Is there a gap in a chain of 3 species with biased exchange?

Each site of an infinite chain has the states |0⟩, |1⟩, |2⟩, and H = Σhᵢ, where hᵢ acts on 2 consecutive sites as P₁ + P₂ + P₃ + (1/2)P₄, with orthogonal projectors on
P₁: |01⟩ − 2|10⟩
P₂: 2|02⟩ − 3|20⟩
P₃: 2|12⟩ − |21⟩
P₄: the span of |11⟩, |22⟩
Bound Δ, the infimum of the positive spectrum over all finite defects and domain walls between zero-energy states.

All bounds are rounded outwards (lower ones down, upper ones up). The percentage after “at least” comes from the printed bounds, and is rounded down.

The moves conserve the counts N(1) and N(2). Up to period 3, the repeating pattern on which no term acts is 0.

Upper bounds. H maps a finite defect in such patterns only to other shapes and positions of it, and any positive level among these is at least Δ (z is the Bloch phase per step, tried at ±1). A search of hundreds of defects for low levels gave these examples:
- …000 1 000… only hops, in steps of 1. On it 5H = 5 − 2z − 2z⁻¹. At z = 1 this is 1/5.
- …000 2 000… only hops, in steps of 1. On it 13H = 13 − 6z − 6z⁻¹. At z = 1 this is 1/13.

On 3 sites, h₁+h₂ splits the strings on which it acts into connected classes:
001 010 100: [[1,−2,0], [−2,5,−2], [0,−2,4]]/5, eigenvalues 0, 3/5, 7/5
002 020 200: [[4,−6,0], [−6,13,−6], [0,−6,9]]/13, eigenvalues 0, 7/13, 19/13
011 101 110 (and 2 more with this spectrum): [[7,−4,0], [−4,10,−4], [0,−4,13]]/10, characteristic polynomial (x − 1)(100x² − 200x + 59), eigenvalues (10 − √41)/10, 1, (10 + √41)/10
012 021 102 120 201 210: [[65,−26,−26,0,0,0], [−26,33,0,0,−30,0], [−26,0,72,−30,0,0], [0,0,−30,97,0,−26], [0,−30,0,0,58,−26], [0,0,0,−26,−26,65]]/65, eigenvalues 0, 3/5 (×2), 7/5 (×2), 2
022 202 220: [[21,−12,0], [−12,26,−12], [0,−12,31]]/26, characteristic polynomial (x − 1)(676x² − 1352x + 363), eigenvalues (26 − √313)/26, 1, (26 + √313)/26
111 (and 1 more with this spectrum): 1

Lower bounds. Let εₘ be the least nonzero level of m consecutive terms with open ends. Terms more than 1 apart commute, so their products are ≥ 0, and ‖h‖ ≤ 1. Squaring the block and adding its translates, as Knabe did, then gives Δ ≥ (mεₘ − 1)/(m − 1), which no length below makes positive. Gosset and Mozgunov's weights j(m + 1 − j) on the terms give (28/27)(ε₆ − 3/28) at m = 6. A semidefinite program also finds a γ for which H² − γH splits into positive m-term pieces and positive distant products, so Δ ≥ γ.
m | largest matrix | εₘ ≥ | in the class of | Gosset–Mozgunov | unknowns in the program | γ | seconds
2 | 6 | 0.3195 | 022 | none | 5 | 0.0769230 | 0.05
3 | 12 | 0.2351 | 0022 | none | – | not run | 0.02
4 | 30 | 0.1886 | 00022 | none | – | not run | 0.03
5 | 90 | 0.1601 | 000022 | 0.0188 | – | not run | 0.06
6 | 210 | 0.1413 | 0000022 | 0.0354 | – | not run | 0.4

A short certificate, checked exactly, is M = {h₁,h₂} + ΣᵢΣ_P aᵢ(P) g(P) Pᵢ ≥ 0, where h = Σg(P) P:
projector | g | a₁, a₂ | g − Σa
P₁ | 1 | 1/2, 11/26 | 1/13
P₂ | 1 | 6/13, 6/13 | 1/13
P₃ | 1 | 1/3, 23/39 | 1/13
P₄ | 1/2 | 1/7, 51/182 | 1/13
The anticommutators have total weight 1 at distance 1, as in H², and farther terms commute and have products ≥ 0. So the translates of M add up to at most H² − (1/13)H, and Δ ≥ 1/13. On each class of connected states on which a term acts, M is
001 010 100: [[55,−162,104], [−162,493,−338], [104,−338,260]]/650, characteristic polynomial x(32500x² − 40400x + 1407), eigenvalues 0, 0.0359, 1.21
002 020 200: [[24,−60,36], [−60,150,−90], [36,−90,54]]/169, eigenvalues 0 (×2), 228/169
011 101 110: eigenvalues 0.0242, 0.578, 1.85
012 021 102 120 201 210: eigenvalues 0, 0.0297, 0.0611, 1.19, 1.27, …
022 202 220: [[2791,−2772,1008], [−2772,4200,−3612], [1008,−3612,5126]]/4732, eigenvalues 0.00168, 0.580, 1.98
111 (and 1 more with this spectrum): 37/52
112 121 211: eigenvalues 0.00503, 0.517, 1.93
122 212 221: eigenvalues 0.00168, 0.605, 1.85

The certificate meets the last defect's level, so Δ = 1/13 exactly. The level ε₆ exceeds Δ by at least 83%.